Free energy of the spin-½ anisotropic XY antiferromagnet in a field on the dual bow-tie lattice with two types of bond at T = 4

The infinite dual bow-tie lattice has sites A, B and C in each cell (x,y). With a bare letter meaning cell 0, the bonds of type 1 are the translates of A–B, A–C(0,−1) and B–C; those of type 2 are the translates of A–B(1,0) and B–C(−1,0). Each site has Pauli matrices X, Y, Z, and H is the sum of 2 XᵢXⱼ + YᵢYⱼ over bonds of type 1, (1/2) XᵢXⱼ + (1/4) YᵢYⱼ over bonds of type 2 and −3 Zᵢ over sites. Bound f = −T ln tr e^(−H/T) per site.

Bounds are rounded outwards (lower ones down, upper ones up). Gaps and their scale Δ come from the printed numbers, and Δ is rounded up.

Cover the lattice with copies of a tile of N sites. The product of their Gibbs states gives Nf ≤ −T ln tr e^(−H_tile/T) + ⟨cut bonds⟩ (Gibbs–Bogoliubov).

The tile 1 = B, 2 = C, 3 = A(0,1) has these levels.
even number of ↓: on ↑↑↑, ↑↓↓, ↓↑↓, ↓↓↑, [−9, 1, 0, 1; 1, 3, 3, 0; 0, 3, 3, 3; 1, 0, 3, 3] gives −9.187, −1.118, 3, 7.304
odd number of ↓: on ↑↑↓, ↑↓↑, ↓↑↑, ↓↓↓, [−3, 3, 0, 1; 3, −3, 3, 0; 0, 3, −3, 1; 1, 0, 1, 9] gives −7.304, −3, 1.118, 9.187
With them unrounded, the trace is e^(2.297) + e^(1.83) + e^(3/4) + e^(0.28) + e^(−0.28) + … ≈ 21.08, and the cut bonds average zero, so f ≤ −4.0644.

These are the bounds from the tiles found to keep the most squared coupling, with times that leave out that search.
N | bonds kept | f ≤ | time
3 | 2 of 5 | −4.0644 | <0.01 s
6 | 5 of 10 | −4.1302 | <0.01 s
9 | 8 of 15 | −4.1522 | 0.07 s

Now order the sites by y, then x, then letter. Give each a shield, a few earlier sites, and let h be its bonds to earlier sites plus its field. By strong subadditivity, f is at least the mean over sites of ⟨h⟩ − T[S(site and shield) − S(shield)]. Each term alone is at least −T ln λmax(R), where R is e^(−h/T) traced over the site.
A has the earlier neighbour C(0,−1), and R has eigenvalues 2.878, 3.015. Its shield then grows by C(−1,0), A(−1,0), C(1,−1).
B has the earlier neighbours A, C(−1,0), A(−1,0), and R has eigenvalues 2.724 (×2), 2.878, 2.896, 3.015, 3.040, 3.336, 3.344. Its shield then grows by C(1,−1).
C has the earlier neighbour B, and R has eigenvalues 2.878, 3.015. Its shield then grows by C(1,−1), A, C(−1,0).
So −(4/3) ln(3.015 × 3.344 × 3.015) gives f ≥ −4.56. The Markov entropy decomposition instead minimizes that mean over density matrices that agree wherever their images under H's symmetries overlap, with shields grown to k sites. Its gap to the best tiling's f ≤ −4.1522 is given relative to Δ = 1.46, the most that the best lower bound lets f lie below −T ln 2.
k | unknown averages | f ≥ | gap/Δ | time
1 | 67 | −4.3054 | 10% | 0.2 s
2 | 87 | −4.2462 | 6.4% | 0.1 s
3 | 158 | −4.2345 | 5.6% | 0.1 s
4 | 627 | −4.2271 | 5.1% | 0.9 s

These are some uncertified averages in the density matrices that attain those bounds.
average | k = 1 | k = 2 | k = 4
⟨XX⟩ on A, B | −0.402 | −0.356 | −0.344
⟨YY⟩ on A, B | −0.112 | −0.137 | −0.133
⟨XX⟩ on A, C(0,−1) | −0.353 | −0.355 | −0.347
⟨YY⟩ on A, C(0,−1) | −0.153 | −0.143 | −0.144
⟨XX⟩ on A, B(1,0) | −0.384 | −0.199 | −0.121
⟨YY⟩ on A, B(1,0) | −0.041 | −0.042 | −0.032
⟨Z⟩ on A | 0.507 | 0.526 | 0.531
⟨Z⟩ on B | 0.514 | 0.519 | 0.524
⟨XX⟩ on A, C(−1,0) | 0.679 | 0.138 | 0.071

For comparison, the high-temperature series −T ln 2 − (341/48)T⁻¹ + (143993/4608)T⁻³ is no bound. It is set beside the bounds on f here.
T | k = 3 ≥ | tiles ≤ | series
16 | −11.528 | −11.503 | −11.527
8 | −6.383 | −6.336 | −6.372
4 | −4.235 | −4.152 | −4.060
2 | −3.535 | −3.406 | −1.032
1 | −3.358 | −3.188 | 23.451